Choosing N-representability conditions beyond P, Q and G: 8 electrons in 7 orbitals of the molecule CCC1=NC1 with its N–C5 bond stretched to 1.90 Å

The molecule C₄H₇N (SMILES CCC1=NC1, with its heavy atoms numbered from the left), with its N–C5 bond stretched from 1.50 to 1.90 Å. Bond lengths in Å: C3–N 1.24; C5–H11 1.07. We keep 8 electrons in 7 localized RHF/6-31G orbitals, and freeze the other 30. Filled in the mean field: 1 = σ(C5–H11), 2 = sp(N), 3 = σ(N–C5), 4 = π(C3–N). Empty: 5 = π*(C3–N), 6 = σ*(N–C5), 7 = σ*(C5–H11).

H = Σ h_pq E_pq + ½ Σ (pq|rs)(E_pq E_rs − δ_qr E_ps), where E_pq = a_p†a_q + b_p†b_q, and a and b annihilate up and down electrons. Our bounds are for this finite model, defined by these rounded integrals, with h_pq = h_qp, (pq|rs) = (qp|rs) = (rs|pq) and all others zero. Repulsion integrals under 10 were replaced by their mean field. All energies are in millihartree.
h11 = −3021, h22 = −3634, h33 = −3314, h44 = −3187, h55 = −2790, h66 = −2980, h77 = −2076, h12 = −4, h13 = −68, h14 = 28, h15 = −6, h16 = 119, h17 = −205, h23 = −99, h26 = −91, h36 = −319, h45 = 433, h47 = −23, h57 = 75, h67 = 52
(11|11) = 698, (11|22) = 217, (11|33) = 347, (11|44) = 247, (11|55) = 252, (11|66) = 415, (11|77) = 644, (22|22) = 763, (22|33) = 458, (22|44) = 485, (22|55) = 474, (22|66) = 431, (22|77) = 214, (33|33) = 481, (33|44) = 412, (33|55) = 406, (33|66) = 482, (33|77) = 337, (44|44) = 505, (44|55) = 508, (44|66) = 390, (44|77) = 244, (55|55) = 544, (55|66) = 389, (55|77) = 249, (66|66) = 531, (66|77) = 406, (77|77) = 646
(13|13) = 17, (16|16) = 29, (17|17) = 157, (23|23) = 48, (24|24) = 51, (25|25) = 54, (26|26) = 43, (34|34) = 15, (35|35) = 10, (36|36) = 158, (37|37) = 10, (45|45) = 158, (46|46) = 10, (67|67) = 21
(11|14) = 16, (11|15) = 28, (11|26) = 22, (11|36) = −120, (11|45) = 16, (11|47) = −21, (11|57) = 13, (22|16) = −20, (22|17) = 20, (22|23) = 10, (22|36) = 178, (22|45) = −175, (22|47) = 23, (22|57) = −16, (22|67) = −12, (33|13) = 15, (33|16) = −22, (33|17) = 60, (33|23) = 24, (33|26) = 23, (33|36) = 38, (33|45) = −61, (33|67) = −11, (44|15) = −11, (44|16) = −17, (44|17) = 28, (44|36) = 100, (44|45) = −42, (44|47) = 20, (55|14) = −10, (55|15) = −13, (55|16) = −16, (55|17) = 33, (55|36) = 91, (55|47) = 20, (66|13) = 13, (66|16) = −18, (66|17) = 92, (66|23) = 15, (66|26) = 23, (66|36) = −16, (66|45) = −54, (77|14) = 16, (77|15) = 24, (77|17) = −17, (77|26) = 21, (77|36) = −115, (77|45) = 16, (77|47) = −23, (77|57) = 12
(13|16) = −21, (13|37) = 11, (13|67) = −15, (15|36) = −10, (16|37) = −14, (16|67) = 22, (17|36) = −42, (23|26) = 44, (24|25) = −50, (34|46) = 10, (36|45) = −72, (36|47) = 14, (36|57) = −12, (37|67) = −13, (45|57) = 14

How cheaply can we bound the energy E of the lowest singlet to within 0.3? The variational 2-RDM (two-electron reduced density matrix) lower bound, or bootstrap, is a semidefinite program. Its unknowns are the one- and two-body moments (expectation values), and it minimizes ⟨H⟩ under conditions that the true state meets. The moments that it finds, the minimizer, need not be those of any state. They can be taken real, and averaged over spin rotations. We start with the sum rules ⟨N⟩ = 8, ⟨E_pq N⟩ = 8⟨E_pq⟩ and ⟨S²⟩ = 0, and with ⟨O†O⟩ ≥ 0 for every O that removes two electrons (the P condition), adds two (Q) or moves one (G). At each step we try further conditions, going on to larger ones, up to a limit, if none gains much. We shortlist them by their results, and from that list keep the cheapest that meets the target, or else the cheapest that gains at least half as much as the best.

For orbital 1, say, α1 = a1†a1, β1 = b1†b1, α1′ = 1 − α1, n1 = E11, m1 = 2 − n1, S1 is its spin, and z1, s1 and d1 project on zero, single and double occupation. A configuration lists the number of electrons in each orbital. The upper bound comes from a trial state, here the lowest singlet eigenvector, at −15552.955. Its main configurations, with their weights rounded down, are 2222000 91.9%, 2202020 2.8%, 2220200 2.8%, 2211110 0.73%, 0222002 0.69%, 1212011 0.18%. Numbers are computed in floating point unless they are called proved. Proved bounds are rounded outwards. Unproved energies and gains can be off by 1 in their last digit, as we round them so that they add up. Working uses the printed numbers, an expectation value given without working uses the unrounded moments, and a 0 may be a small number rounded.

Step 1. P, Q and G give −15559.167, which leaves a gap of 6.212. We show a few of the moments, rounded, in units of 10⁻⁴. We mostly pick ones that differ a lot from the trial state's, or that a test below depends on.
moment | meaning | trial state | minimizer
z1 | σ(C5–H11) empty | 78 | 101
m1n5 | holes in σ(C5–H11) times electrons in π*(C3–N) | 16 | 196
m1n6 | holes in σ(C5–H11) times electrons in σ*(N–C5) | 49 | 245
m1n7 | holes in σ(C5–H11) times electrons in σ*(C5–H11) | 321 | 396
n5n6 | electrons in π*(C3–N) times electrons in σ*(N–C5) | 146 | 389
S1·S6 | spin correlation of σ(C5–H11) and σ*(N–C5) | 4 | 18
E63E54 | electrons from σ(N–C5) to σ*(N–C5) and from π(C3–N) to π*(C3–N) | 1728 | 2055
Against the trial state, the minimizer changes the terms of H that move no electrons by +9.00. Among the others, it saves most on moving two electrons from σ(N–C5) and π(C3–N) to π*(C3–N) and σ*(N–C5) (−4.71), then a pair from σ(C5–H11) to σ*(C5–H11) (−2.27), then two electrons from σ(N–C5) and π(C3–N) to σ*(N–C5) and σ*(C5–H11) (−1.55).
With K = n5 + n6 + n7 electrons excited, ⟨K(K − 1)⟩/⟨K⟩ would be 1 for double excitations alone. It is 1.11 in the trial state and 1.62 in the minimizer, whose excitations come in larger bunches.

Erdahl's T1 condition is ⟨O†O + OO†⟩ ≥ 0 for any sum O of products of three annihilators. The three-body terms cancel. T2 is like T1, but for products of a creator followed by two annihilators. The negative eigenvalues of the whole T1 matrix, over spin orbitals, add up to −1766 in those units, with most weight on products of the orbitals 167 (17%), 345 (13%), 157 (6%) and 147 (4%). Those of T2 add up to −8748, led by 6†45 (4%), 3†17 (4%), 5†36 (3%) and 6†36 (2%).

To find the numbered tests, we scan thousands of simple inequalities at the minimizer, and pick a few that it breaks, favouring short ones with a large estimated gain. For contrast, we sometimes add one that it meets.

(1) The spin of σ*(N–C5) can couple to σ(C5–H11) only while that holds one electron, and S1·S6 is −¾ in a singlet and ¼ in a triplet. So S1·S6 ≤ ¼ s1.
⟨¼ s1 − S1·S6⟩ = ¼(12) − 18 = −15, which is impossible. The trial state gives 2.6. Mixing in 15/17.6 ≈ 85% of the trial state would repair it, so alone it can close at most that much of the gap.

(2) An odd number of electrons in σ(C5–H11), σ*(N–C5) and σ*(C5–H11) leaves a net spin. With Y = m1 − n6 − n7 + 1 and T = S1 − S6 − S7, Y + 2Tz is odd, so its square is at least 1, and averaging over rotations gives 3Y² + 4T² ≥ 3.
⟨Y²⟩ = ⟨1 + 3 m1 − n6 − n7 + 2 z1 + 2 d6 + 2 d7 − 2 m1n6 − 2 m1n7 + 2 n6n7⟩ = 10000 + 3(214) − 848 − 209 + 2(101) + 2(352) + 2(93) − 2(245) − 2(396) + 2(150) = 9695
⟨T²⟩ = ⟨¾ s1 + ¾ s6 + ¾ s7 − 2 S1·S6 − 2 S1·S7 + 2 S6·S7⟩ = ¾(12) + ¾(144) + ¾(23) − 2(18) − 2(−5) + 2(−12) ≈ 84
⟨3Y² + 4T² − 3⟩ = 3(9695) + 4(84) − 30000 = −579, which is impossible. The trial state gives 96.

Three sets in braces give the orbitals for each of O's three factors. Doublet or quartet limits O to that spin. We can ask that a few orbitals have a positive reduced density matrix, with only the electron numbers and spins that the other orbitals can complete. Its higher moments are new unknowns, shared with any other condition on those orbitals.
A condition's cost is its number of Lagrange multipliers: one for an equation or inequality, and r(r + 1)/2 for each spin block with r rows, which makes 3724 for P, Q and G. Its least eigenvalue is that of its matrix at the current minimizer, in the moments' units, with a row for each distinct product of operators. Its gain is the rise in the bound when we add it and solve again. A density matrix has a row for each allowed state. Higher moments are chosen to make the least eigenvalue as large as possible, even where kept conditions share them.
To search for good orbitals for a type of condition, we estimate the gains of many choices, solve with up to three of the most promising, and list the best. Other candidates may just take the orbitals of a numbered test. In all we solve with 15 conditions, and list 9.
condition | cost | least eigenvalue | gain
(2) alone | 1 | – | 0.248
(1) alone | 1 | – | 0.106
density matrix of {1,6} | 15 | −7.6 | 0.109
density matrix of {1,6,7} | 105 | −2.4 | 0.989
(2) for every choice of orbitals | 105 | – | 0.263
density matrices of {1,3,7} and {4,5,6} | 210 | −2.3 | 0.864
T2 on {1,3,7}†{1}{3,6,7} | 216 | −33 | 0.851
quartet T1 | 630 | −36 | 0.885
doublet T2 on {1,3,6,7}†{7}{1,3,5,6,7} | 666 | −34 | 1.197
We keep the density matrix of {1,6,7}, and the gap falls to 5.223.

Step 2.
moment | meaning | trial state | minimizer
m1m3 | holes in σ(C5–H11) times holes in σ(N–C5) | 37 | 130
m1n5 | holes in σ(C5–H11) times electrons in π*(C3–N) | 16 | 166
m3n6 | holes in σ(N–C5) times electrons in σ*(N–C5) | 1348 | 1480
n5n7 | electrons in π*(C3–N) times electrons in σ*(C5–H11) | 14 | 143
E63E54 | electrons from σ(N–C5) to σ*(N–C5) and from π(C3–N) to π*(C3–N) | 1728 | 2052
⟨K(K − 1)⟩/⟨K⟩ is 1.46, against 1.11 in the trial state.

The negative eigenvalues of T1 add up to −1452, led by 167 (10%), 345 (9%), 367 (8%) and 137 (8%). Those of T2 add up to −7028, led by 6†45 (4%), 5†36 (3%), 3†45 (3%) and 4†36 (2%).

(3) This tests the amplitude for moving two electrons from σ(C5–H11) and σ*(N–C5) to σ(N–C5) and σ*(C5–H11) with the T2 operators u = E13a6, v = E16a3 and w = E76a6, writing (u,v) for ⟨u†v + vu†⟩.
(u,u) = ⟨m3 − ½ m1m3 + ½ m1n6 − ½ m3n6 − 2 S1·S3⟩ = 809 − ½(130) + ½(107) − ½(1480) − 2(−6) = 69.5
(v,v) = ⟨m3 − ½ m1m3 + ½ m1n6 − ½ m3n6 − 2 S1·S6⟩ = 809 − ½(130) + ½(107) − ½(1480) − 2(2) = 53.5
(w,w) = ⟨½ n7 + d6 − ½ n6n7⟩ = ½(203) + 348 − ½(91) = 404
(u,v) = ⟨−½ m3 + ¼ m1m3 − ¼ m1n6 + ¼ m3n6 + S1·S3 + S1·S6 − S3·S6⟩ = −½(809) + ¼(130) − ¼(107) + ¼(1480) + (−6) + 2 − (−100) ≈ 67
(u,w) = ⟨½ E31E76⟩ = ½(297) = 148.5
(v,w) = ⟨−½ E31E76 − ½ E71E36⟩ = −½(297) − ½(−155) = −71
For O = 2u − 2v − w, (O,O) = 4(69.5) + 4(53.5) + 404 − 8(67) − 4(148.5) + 4(−71) = −518, which is impossible. The trial state gives 182. So alone it can close at most 518/700 ≈ 74% of the gap.

(4) An odd number of electrons in σ(N–C5), σ*(N–C5) and σ*(C5–H11) leaves a net spin. With Y = m3 − n6 − n7 + 1 and T = S3 + S6 + S7, Y + 2Tz is odd, so 3Y² + 4T² ≥ 3.
⟨Y²⟩ = ⟨1 + 3 m3 − n6 − n7 + 2 z3 + 2 d6 + 2 d7 − 2 m3n6 − 2 m3n7 + 2 n6n7⟩ = 10000 + 3(809) − 849 − 203 + 2(334) + 2(348) + 2(91) − 2(1480) − 2(126) + 2(91) = 9891
⟨T²⟩ = ⟨¾ s3 + ¾ s6 + ¾ s7 + 2 S3·S6 + 2 S3·S7 + 2 S6·S7⟩ = ¾(142) + ¾(154) + ¾(21) + 2(−100) + 2(9) + 2(−13) = 29.75
⟨3Y² + 4T² − 3⟩ = 3(9891) + 4(29.75) − 30000 = −208, which is impossible. The trial state gives 16.1.

(5) This tests the amplitude for moving two electrons from σ(C5–H11) and σ*(N–C5) to σ(N–C5) and σ*(C5–H11) with the T2 operators u = b1†a1a7, v = b1†a3a6 and w = b3†a1a6.
(u,u) = ⟨α1β1′α7 + α1′β1α7′⟩ = ⟨½ m1 − z1 + ⅔ S1·S7⟩ = ½(208) − 95 + ⅔(−5) ≈ 5.7
(v,v) = ⟨β1′α3α6 + β1α3′α6′⟩ = ⟨½ m3 − ¼ m1m3 + ¼ m1n6 − ¼ m3n6 + ⅓ S1·S3 + ⅓ S1·S6 + ⅓ S3·S6⟩ = ½(809) − ¼(130) + ¼(107) − ¼(1480) + ⅓(−6) + ⅓(2) + ⅓(−100) ≈ −5.9, which is already impossible
(w,w) = ⟨α1β3′α6 + α1′β3α6′⟩ = ⟨½ m1 − ¼ m1m3 − ¼ m1n6 + ¼ m3n6 + ⅓ S1·S3 + ⅓ S1·S6 + ⅓ S3·S6⟩ = ½(208) − ¼(130) − ¼(107) + ¼(1480) + ⅓(−6) + ⅓(2) + ⅓(−100) ≈ 380
(u,v) = ⟨a1†a7†a6a3⟩ = ⟨⅙ E13E76 − ⅙ E73E16⟩ = ⅙(13) − ⅙(8) ≈ 0.8
(u,w) = ⟨−a7†b3†b1a6⟩ = ⟨−⅓ E31E76 − ⅙ E71E36⟩ = −⅓(297) − ⅙(−155) ≈ −73
(v,w) = ⟨−a3†b3†b1a1⟩ = ⟨−½ E31²⟩ = −½(58) = −29
For O = 5u + 4v + w, (O,O) = 25(5.7) + 16(−5.9) + 380 + 40(0.8) + 10(−73) + 8(−29) ≈ −502, which is impossible. The trial state gives 74.

Braces limit O to some orbitals.
We solve with 20 conditions, and list 11.
condition | cost | least eigenvalue | gain
(5) alone | 1 | – | 0.311
(3) alone | 1 | – | 0.184
(4) alone | 1 | – | 0.079
(3) with any coefficients | 6 | −58 | 0.186
density matrix of {1,5,7} | 105 | −1.6 | 0.611
density matrix of {3,6,7} | 105 | −0.66 | 0.133
T2 on {1,3}†{1,3}{6,7} | 172 | −15 | 0.417
T1 on {1,3,6,7} | 220 | −27 | 0.710
T1 on {3,6}{4,7}{1,4,5,7} | 355 | −32 | 1.118
T2 on {1,3,4,5}†{3,4}{5,6} | 664 | −33 | 0.242
doublet T2 on {1,3,6}†{4,7}{1,4,5,7} | 666 | −43 | 0.783
We keep the density matrix of {1,5,7}, and the gap falls to 4.612.

Step 3.
moment | meaning | trial state | minimizer
z1 | σ(C5–H11) empty | 78 | 95
m1m3 | holes in σ(C5–H11) times holes in σ(N–C5) | 37 | 134
m3n5 | holes in σ(N–C5) times electrons in π*(C3–N) | 146 | 289
n5n6 | electrons in π*(C3–N) times electrons in σ*(N–C5) | 146 | 335
E63E54 | electrons from σ(N–C5) to σ*(N–C5) and from π(C3–N) to π*(C3–N) | 1728 | 2039
⟨K(K − 1)⟩/⟨K⟩ is 1.44, against 1.11 in the trial state.

The negative eigenvalues of T1 add up to −1106, led by 167 (10%), 367 (9%), 137 (9%) and 345 (8%). Those of T2 add up to −6121, led by 6†45 (4%), 5†36 (4%), 3†45 (3%) and 4†36 (3%).

(6) Let T = S2 + S3 + S6, the spin of sp(N), σ(N–C5) and σ*(N–C5), and X = s6 − s2 − s3. If just 6 is singly occupied, X = 1 and a spin is left over, so T² ≥ ¾. Otherwise X ≤ 0. So T² ≥ ¾X.
⟨T² − ¾X⟩ = ⟨(3/2) s2 + (3/2) s3 + 2 S2·S3 + 2 S2·S6 + 2 S3·S6⟩ = (3/2)(10) + (3/2)(126) + 2(−2) + 2(−6) + 2(−91) = 6, so it holds. The trial state gives 25.6.

(7) This tests the amplitude for moving two electrons from σ(C5–H11) and σ*(N–C5) to σ(N–C5) and σ*(C5–H11) with the T2 operators u = E31a7, v = E37a1 and w = E67a7.
(u,u) = ⟨m1 − ½ m1m3 − ½ m1n7 + ½ m3n7 − 2 S1·S3⟩ = 34
(v,v) = ⟨m1 − ½ m1m3 − ½ m1n7 + ½ m3n7 − 2 S3·S7⟩ = 1
(w,w) = ⟨½ n6 + d7 − ½ n6n7⟩ = 461
(u,v) = ⟨−½ m1 + ¼ m1m3 + ¼ m1n7 − ¼ m3n7 + S1·S3 − S1·S7 + S3·S7⟩ = −2
(u,w) = ⟨½ E31E76⟩ = 149
(v,w) = ⟨−½ E31E76 − ½ E71E36⟩ = −73
For O = 2u − 2v − w, (O,O) = 4(34) + 4(1) + 461 − 8(−2) − 4(149) + 4(−73) = −271, which is impossible. The trial state gives 251.

(8) This tests the amplitude for moving two electrons from σ(C5–H11) and σ*(N–C5) to σ(N–C5) and σ*(C5–H11) with the T2 operators u = b1†a1a7, v = b3†a1a6 and w = b3†a3a7.
(u,u) = ⟨α1β1′α7 + α1′β1α7′⟩ = ⟨½ m1 − z1 + ⅔ S1·S7⟩ = ½(206) − 95 + ⅔(−5) ≈ 4.7
(v,v) = ⟨α1β3′α6 + α1′β3α6′⟩ = ⟨½ m1 − ¼ m1m3 − ¼ m1n6 + ¼ m3n6 + ⅓ S1·S3 + ⅓ S1·S6 + ⅓ S3·S6⟩ = ½(206) − ¼(134) − ¼(117) + ¼(1476) + ⅓(−7) + ⅓(2) + ⅓(−91) ≈ 377
(w,w) = ⟨α3β3′α7 + α3′β3α7′⟩ = ⟨½ m3 − z3 + ⅔ S3·S7⟩ = ½(801) − 338 + ⅔(9) = 68.5
(u,v) = ⟨−a7†b3†b1a6⟩ = ⟨−⅓ E31E76 − ⅙ E71E36⟩ = −⅓(299) − ⅙(−153) ≈ −74
(u,w) = ⟨−a1†b3†b1a3⟩ = ⟨⅔ S1·S3⟩ = ⅔(−7) ≈ −4.7
(v,w) = ⟨a3†a7†a6a1⟩ = ⟨⅙ E31E76 − ⅙ E71E36⟩ = ⅙(299) − ⅙(−153) ≈ 75
For O = 10u + 2v − w, (O,O) = 100(4.7) + 4(377) + 68.5 + 40(−74) − 20(−4.7) − 4(75) = −1119.5, which is impossible. The trial state gives 547.

We solve with 16 conditions, and list 8.
condition | cost | least eigenvalue | gain
(8) with any coefficients | 6 | −11 | 0.230
(7) with any coefficients | 6 | −30 | 0.092
quartet T1 on {1,3,4,5,6,7} | 210 | −14 | 0.405
density matrices of {1,3,6} and {4,5,6} | 210 | −1.3 | 0.286
T1 on {1,3,6,7} | 220 | −29 | 0.742
doublet T2 on {1,4,7}†{1,7}{3,6} | 300 | −29 | 0.619
T1 on {3,6}{4,7}{1,4,5,7} | 355 | −30 | 0.878
T1 on {1,7}{1,3,6}{3,4,6,7} | 480 | −30 | 1.036
We keep T1 on {1,3,6,7}, and the gap falls to 3.870.

Step 4.
moment | meaning | trial state | minimizer
m1n5 | holes in σ(C5–H11) times electrons in π*(C3–N) | 16 | 94
m4n5 | holes in π(C3–N) times electrons in π*(C3–N) | 1297 | 1369
n5n6 | electrons in π*(C3–N) times electrons in σ*(N–C5) | 146 | 293
E65² | a pair from π*(C3–N) to σ*(N–C5) | 65 | 186
E63E54 | electrons from σ(N–C5) to σ*(N–C5) and from π(C3–N) to π*(C3–N) | 1728 | 2031
Against the trial state, the minimizer changes the terms of H that move no electrons by +7.68. Among the others, it saves most on moving two electrons from σ(N–C5) and π(C3–N) to π*(C3–N) and σ*(N–C5) (−4.35).
⟨K(K − 1)⟩/⟨K⟩ is 1.35, against 1.11 in the trial state.

The negative eigenvalues of T1 add up to −925, led by 456 (9%), 345 (9%), 167 (7%) and 137 (7%). Those of T2 add up to −5124, led by 6†45 (4%), 3†45 (4%), 5†36 (4%) and 4†34 (3%).

T2′ extends T2 by letting each of its two squares add its own single annihilators, on any of the same orbitals, to O.
(9) This tests the amplitude for moving two electrons from σ(N–C5) and π*(C3–N) to π(C3–N) and σ*(N–C5) with the T2′ operators u = E65a4, v = E34a4, w = E56a4 and x = a4E43.
(u,u) = ⟨n5 − ½ m4n5 + ½ m4n6 − ½ n5n6 − 2 S5·S6⟩ = 35
(v,v) = ⟨½ m3 + z4 − ½ m3m4⟩ = 605
(w,w) = ⟨n6 + ½ m4n5 − ½ m4n6 − ½ n5n6 − 2 S5·S6⟩ = 1234
(x,x) = ⟨m4 − z4 − 2 S3·S4⟩ = 414
(u,v) = ⟨½ E43E65⟩ = 188
(u,w) = ⟨E65²⟩ = 186
(u,x) = ⟨E34E65⟩ = 9
(v,w) = ⟨½ E34E65⟩ = 4
(v,x) = ⟨½ E43²⟩ = 78
(w,x) = ⟨E43E65⟩ = 376
For O = 5u − 2v − w + x, (O,O) = 25(35) + 4(605) + 1234 + 414 − 20(188) − 10(186) + 10(9) + 4(4) − 4(78) − 2(376) = −1635, which is impossible. The trial state gives 1488. So alone it can close at most 1635/3123 ≈ 52% of the gap.

(10) X = m2 + m3 − n6, or 4 less the electrons in sp(N), σ(N–C5) and σ*(N–C5), takes integer values, so X² ≥ X.
⟨X⟩ = ⟨m2 + m3 − n6⟩ = 65 + 792 − 835 = 22
⟨X²⟩ = ⟨m2 + m3 + n6 + 2 z2 + 2 z3 + 2 d6 + 2 m2m3 − 2 m2n6 − 2 m3n6⟩ = 65 + 792 + 835 + 2(28) + 2(324) + 2(345) + 2(38) − 2(109) − 2(1455) = 34
⟨½X(X − 1)⟩ = ½(34) − ½(22) = 6, so it holds. The trial state gives 22.5.

(11) This tests the amplitude for moving a pair from π*(C3–N) to σ*(N–C5) with the T2 operators u = a6†a4a5, v = b3†a4b5 and w = b5†a4b6.
(u,u) = ⟨α4α5α6′ + α4′α5′α6⟩ = ⟨½ n5 − ¼ m4n5 + ¼ m4n6 − ¼ n5n6 + ⅓ S4·S5 − ⅓ S4·S6 − ⅓ S5·S6⟩ = 4
(v,v) = ⟨β3′α4β5 + β3α4′β5′⟩ = ⟨½ m4 − ¼ m3m4 + ¼ m3n5 − ¼ m4n5 + ⅓ S3·S4 − ⅓ S3·S5 − ⅓ S4·S5⟩ = 56
(w,w) = ⟨α4β5′β6 + α4′β5β6′⟩ = ⟨½ n6 + ¼ m4n5 − ¼ m4n6 − ¼ n5n6 + ⅓ S4·S5 − ⅓ S4·S6 − ⅓ S5·S6⟩ = 604
(u,v) = ⟨a6†b5†b3a5⟩ = ⟨⅙ E63n5 + ⅓ E53E65⟩ = 21
(u,w) = ⟨a6†b6†b5a5⟩ = ⟨½ E65²⟩ = 93
(v,w) = 0
For O = 8u − 2v − w, (O,O) = 64(4) + 4(56) + 604 − 32(21) − 16(93) + 4(0) = −1076, which is impossible. The trial state gives 1121.

The Brillouin conditions are ⟨[H, E_pq]⟩ = 0, which holds in any eigenstate.
We solve with 32 conditions, and list 12. From a long list like this one we also drop some at random, but never the best of all.
condition | cost | least eigenvalue | gain
(9) alone | 1 | – | 0.048
(11) with any coefficients | 6 | −16 | 0.066
Brillouin conditions | 21 | – | 0.030
T2 on {3,5,6}†{4}{5,6} | 99 | −22 | 0.080
T1 on {5}{5,6,7}{1,3,4,5} | 174 | −16 | 0.131
T1 on {1,7}{1,3,6}{3,4,6,7} | 480 | −12 | 0.305
quartet T1 | 630 | −13 | 0.387
T1 on {1,2,3,4,6} | 875 | −18 | 0.322
density matrices of {2,4,5,6} and {3,4,5,6} | 1804 | −1.8 | 1.055
T1 on {1,2,3,4,6,7} | 2695 | −20 | 0.831
T2′ on {3,4,5,6} | 2928 | −86 | 0.531
T2′ on {1,3,4,5,6}†{3,4,5,6}{3,4,5,6} | 4560 | −88 | 0.672
We keep the density matrices of {2,4,5,6} and {3,4,5,6}, and the gap falls to 2.815.

Step 5.
moment | meaning | trial state | minimizer
m1m4 | holes in σ(C5–H11) times holes in π(C3–N) | 13 | 80
m1n5 | holes in σ(C5–H11) times electrons in π*(C3–N) | 16 | 93
E41 | an electron from σ(C5–H11) to π(C3–N) | −23 | −60
E63E54 | electrons from σ(N–C5) to σ*(N–C5) and from π(C3–N) to π*(C3–N) | 1728 | 1900
E63E74 | electrons from σ(N–C5) to σ*(N–C5) and from π(C3–N) to σ*(C5–H11) | −341 | −715

The negative eigenvalues of T1 add up to −538, led by 456 (12%), 137 (12%), 167 (11%) and 157 (9%). Those of T2 add up to −2603, led by 6†17 (4%), 3†17 (4%), 3†45 (3%) and 1†16 (3%).

(12) This tests the amplitude for moving an electron from σ(C5–H11) to π(C3–N) with the T2 operators u = b4†a1a7, v = b4†a4a5, w = b4†a4a7 and x = b1†a1a7.
(u,u) = ⟨α1β4′α7 + α1′β4α7′⟩ = ⟨½ m1 − ¼ m1m4 − ¼ m1n7 + ¼ m4n7 + ⅓ S1·S4 + ⅓ S1·S7 + ⅓ S4·S7⟩ = 9
(v,v) = ⟨α4β4′α5 + α4′β4α5′⟩ = ⟨½ m4 − z4 + ⅔ S4·S5⟩ = 4
(w,w) = ⟨α4β4′α7 + α4′β4α7′⟩ = ⟨½ m4 − z4 + ⅔ S4·S7⟩ = 45
(x,x) = ⟨α1β1′α7 + α1′β1α7′⟩ = ⟨½ m1 − z1 + ⅔ S1·S7⟩ = 8
(u,v) = ⟨a1†a7†a5a4⟩ = ⟨⅙ E14E75 − ⅙ E74E15⟩ = 3
(u,w) = ⟨−a4†a1 + a4†a1β4′ + a4†a1α7⟩ = ⟨−½ E41 + ½ m4E41 + ⅙ E41n7 − ⅙ E71E47⟩ = 23
(u,x) = ⟨b4†b1α1′ − b4†b1α7⟩ = ⟨½ E41m1 − ⅓ E41n7 − ⅙ E71E47⟩ = 7
(v,w) = ⟨−a7†a5α4′ + a7†a5β4′⟩ = ⟨⅙ E75m4 − ⅓ E74E45⟩ = 16
(v,x) = 0
(w,x) = ⟨−a1†b4†b1a4⟩ = ⟨⅔ S1·S4⟩ = 2
For O = 3u + 3v − 2w − x, (O,O) = 9(9) + 9(4) + 4(45) + 8 + 18(3) − 12(23) − 6(7) − 12(16) − 6(0) + 4(2) = −143, which is impossible. The trial state gives 109.

We solve with 12 conditions, and list 8.
condition | cost | least eigenvalue | gain
T2 on {1,4}†{1,4}{5,7} | 172 | −9.2 | 0.080
density matrix of {1,4,5,7} | 902 | −0.55 | 0.742
T2 on {3,4,5,6}†{1,5}{1,4,7} | 1200 | −17 | 0.270
doublet T2 on {1,2,3,4,6,7}†{1,6,7}{3,6,7} | 3570 | −18 | 0.360
all of T1 | 6958 | −21 | 1.234
T2′ on {1,3,4,6,7} | 10455 | −32 | 0.760
doublet T2 on {1,3,4,5,6}†{1,5,6}{1,2,3,4,7} | 10585 | −24 | 0.527
quartet T2 | 10878 | −24 | 1.185
We keep the density matrix of {1,4,5,7}, and the gap falls to 2.073.

Step 6.
moment | meaning | trial state | minimizer
m3 | holes in σ(N–C5) | 730 | 768
n6 | electrons in σ*(N–C5) | 758 | 802
m3n6 | holes in σ(N–C5) times electrons in σ*(N–C5) | 1348 | 1415
E32 | an electron from sp(N) to σ(N–C5) | 69 | 87
E63E54 | electrons from σ(N–C5) to σ*(N–C5) and from π(C3–N) to π*(C3–N) | 1728 | 1894

The negative eigenvalues of T1 add up to −318, led by 167 (12%), 137 (11%), 356 (7%) and 157 (6%). Those of T2 add up to −1605, led by 3†17 (4%), 6†17 (4%), 6†36 (3%) and 3†36 (3%).

(13) This tests the amplitude for moving a pair from sp(N) to σ(N–C5) with the T2 operators u = b2†a2a6, v = b2†a3a6, w = b2†a2a3 and x = b3†a2a6.
(u,u) = ⟨α2β2′α6 + α2′β2α6′⟩ = ⟨½ m2 − z2 + ⅔ S2·S6⟩ = 3
(v,v) = ⟨β2′α3α6 + β2α3′α6′⟩ = ⟨½ m3 − ¼ m2m3 + ¼ m2n6 − ¼ m3n6 + ⅓ S2·S3 + ⅓ S2·S6 + ⅓ S3·S6⟩ = 12
(w,w) = ⟨α2β2′α3 + α2′β2α3′⟩ = ⟨½ m2 − z2 + ⅔ S2·S3⟩ = 2
(x,x) = ⟨α2β3′α6 + α2′β3α6′⟩ = ⟨½ m2 − ¼ m2m3 − ¼ m2n6 + ¼ m3n6 + ⅓ S2·S3 + ⅓ S2·S6 + ⅓ S3·S6⟩ = 333
(u,v) = ⟨−a3†a2 + a3†a2β2′ + a3†a2α6⟩ = ⟨−½ E32 + ½ E32m2 + ⅙ E32n6 − ⅙ E62E36⟩ = 1
(u,w) = ⟨−a6†a3α2′ + a6†a3β2′⟩ = ⟨⅙ E63m2 − ⅓ E62E23⟩ = 3
(u,x) = ⟨b3†b2α2′ − b3†b2α6⟩ = ⟨½ E32m2 − ⅓ E32n6 − ⅙ E62E36⟩ = −27
(v,w) = ⟨−a6†a2β2′ + a6†a2α3′⟩ = ⟨−½ E62m2 + ⅙ E62m3 + ⅙ E63E32⟩ = 6
(v,x) = ⟨−a3†b3†b2a2⟩ = ⟨−½ E32²⟩ = −60
(w,x) = ⟨−a6†b2†b3a3⟩ = ⟨−½ E23E63⟩ = −22
For O = 5u + 5v − 4w + x, (O,O) = 25(3) + 25(12) + 16(2) + 333 + 50(1) − 40(3) + 10(−27) − 40(6) + 10(−60) − 8(−22) = −264, which is impossible. The trial state gives 81. So alone it can close at most 264/345 ≈ 77% of the gap.

We solve with 10 conditions, and list 8.
condition | cost | least eigenvalue | gain
(13) alone | 1 | – | 0.037
Brillouin conditions | 21 | – | 0.041
density matrices of {1,2,3}, {1,3,6}, {2,3,6} and {3,6,7} | 420 | −0.36 | 0.119
T1 on {1,7}{1,2,3,6,7}{2,3,4,5,6,7} | 2356 | −9.7 | 0.401
doublet T2 on {1,3,5,6,7}†{1,7}{1,2,3,6,7} | 3240 | −12 | 0.270
all of T1 | 6958 | −17 | 0.701
T2′ on {1,2,3,6,7} | 10455 | −19 | 0.471
T2′ on {1,2,3,4,6,7}†{3,5,6}{1,2,3,5,6,7} | 18204 | −36 | 1.008
We keep all of T1, and the gap falls to 1.372.

In one more step we solve with 2 conditions, but the one that we would keep narrows the gap by only 6%. We stop without it.

These six additions cost 10094, and fall short of the target. Leaving out each addition in turn would lose 0.015, 0.000, 0.000, 0.667, 0.209 and 0.701. For comparison, P, Q and G would leave 2.288 with all of T1 at a cost of 6958, or 0.414 with all of T2′ at a cost of 74781.

For the conditions that we kept, the Lagrange multipliers write H as a constant plus terms with nonnegative expectation values (a sum-of-squares certificate, too long to print). Rounding them and the trial state, checking in exact arithmetic and rounding the result outwards proves −15554.328 ≤ E ≤ −15552.955.
Evaluating the certificate in the trial state shows where the remaining gap is, rounded so as to add up: 0.014 in P, 0.067 in Q, 0.822 in G, 0.009 in the density matrix of {1,6,7}, 0.001 in the density matrix of {1,5,7}, 0.162 in the density matrices of {2,4,5,6} and {3,4,5,6}, 0.071 in the density matrix of {1,4,5,7} and 0.226 in all of T1. The other condition has under 0.001.